A two-dimensional donor in a disc with a magnetic field, a flux line and a Robin wall: Temple and Lehmann bounds

In effective atomic units, H = ½(−i∇ + A)² − 1/r acts in the 2D continuum region r < 0.25, with ∂ψ/∂r = 0.25ψ at r = 0.25. The vector potential A_φ = 32r + 0.25/r describes a uniform field B = 64 and a line of 0.25 flux quanta at the centre. States go as e^(imφ). The wave function is regular at r = 0. Enclose E, the lowest level with m = 0. Levels are counted within that sector.

Bounds, including intermediate ones, are rounded outwards (lower ones down, upper ones up). Gaps and percentages come from the printed numbers.

If E < ρ ≤ E₂, the second level, then (H − E)(H − ρ) ≥ 0. That gives Temple's E ≥ ⟨H⟩ − variance/(ρ − ⟨H⟩) whenever ⟨H⟩ < ρ. Here ½(m/r + A_φ)² = 0.03125/r² + 8 + 512r², so the kinetic energy has angular momentum 1/4. A polynomial with one node whose local energy Hψ/ψ is proved to exceed 147 shows that E₂ does too. Take ρ = 147.

Put r = 0.25x and write the radial function as r^(1/4) f(x). On 0 < x < 1,
  Hf = [−8x f″ − 12f′ − (4 − 8x − 32x³)f]/x.
The measure is x^(3/2) dx, and f needs f′(1) = −(3/16)f(1). The first three basis functions are
  f₁ = 19 − 3x,  Hf₁ = −40/x + 164 − 24x + 608x² − 96x³
  f₂ = 35x − 19x²,  Hf₂ = −420/x + 620 + 356x − 152x² + 1120x³ − 608x⁴
  f₃ = 51x² − 35x³,  Hf₃ = −2040 + 2736x + 548x² − 280x³ + 1632x⁴ − 1120x⁵
i, j | ⟨fᵢ, fⱼ⟩ | ⟨fᵢ, Hfⱼ⟩ | ⟨Hfᵢ, Hfⱼ⟩
1, 1 | 3984/35 | 111757648/45045 | 52112627744/765765
1, 2 | 9584/99 | 9496624/4095 | 76155054368/765765
2, 2 | 110608/1287 | 59368432/21879 | ≈273552.894
1, 3 | 35504/429 | 1627703888/765765 | ≈106074.831
2, 3 | 32464/429 | 19873424/7293 | ≈226313.477
3, 3 | 15088/221 | 12559472/4199 | ≈309043.233

Alone, f₁ has ⟨H⟩ ≈ 21.796 and variance 122.8. Subtracting 122.8/125.2 ≈ 0.981 gives E ≥ 20.815.
The 2×2 secular equation ε² − 177.867ε + 3295.40 ≈ 0 has roots 21.009 and 156.86 (rounded up), so E ≤ 21.009. Lehmann's vector, which maximizes the Temple bound, is near
  f = 8f₁ − f₂ = 152 − 59x + 19x²,
  Hf = 100/x + 692 − 548x + 5016x² − 1888x³ + 608x⁴,
with ⟨H⟩ ≈ 21.366 and variance 65.26. Subtracting 65.26/125.6 ≈ 0.520 gives E ≥ 20.846.
The 3×3 secular equation ε³ − 685.1345ε² + 90671.08ε − 1.606023e6 ≈ 0 has roots 20.919, 149.03 and 515.19 (rounded up), so E ≤ 20.919. Lehmann's vector is near
  f = 33f₁ − 3f₂ − 7f₃ = 627 − 204x − 300x² + 245x³,
  Hf = −60/x + 17832 − 21012x + 16684x² − 4568x³ − 9600x⁴ + 7840x⁵,
with ⟨H⟩ ≈ 20.93428 and variance 2.121. Subtracting 2.121/126.1 ≈ 0.01682 gives E ≥ 20.9174.

More polynomials close the gap, which is given relative to Δ = E₂ − E ≈ 127:
functions | Ritz upper | Temple with Ritz's vector | Lehmann lower | gap/Δ | seconds
1 | 21.80 | 20.81 | 20.81 | 0.0078 | 0.002
2 | 21.01 | 20.30 | 20.85 | 0.0013 | 0.002
3 | 20.91804 | 20.91424 | 20.91747 | 4.5e-6 | 0.005
4 | 20.917923 | 20.917632 | 20.917863 | 4.7e-7 | 0.005
6 | 20.9179184 | 20.9179148 | 20.9179171 | 1.0e-8 | 0.01

At ρ = 147, raising the lower bound from 20.91747 to 20.9179171 closes 78% of the 3-function gap.

Local-energy bounds on the lowest level at five values of m:
m | lower | upper
1 | 90.02 | 90.03
0 | 20.91 | 20.92
−1 | 5.52 | 5.53
−2 | 18.93 | 18.94
−3 | 50.28 | 50.29
So E lies above the lowest levels of m = −1 and −2, and below every level of m = 1 and −3.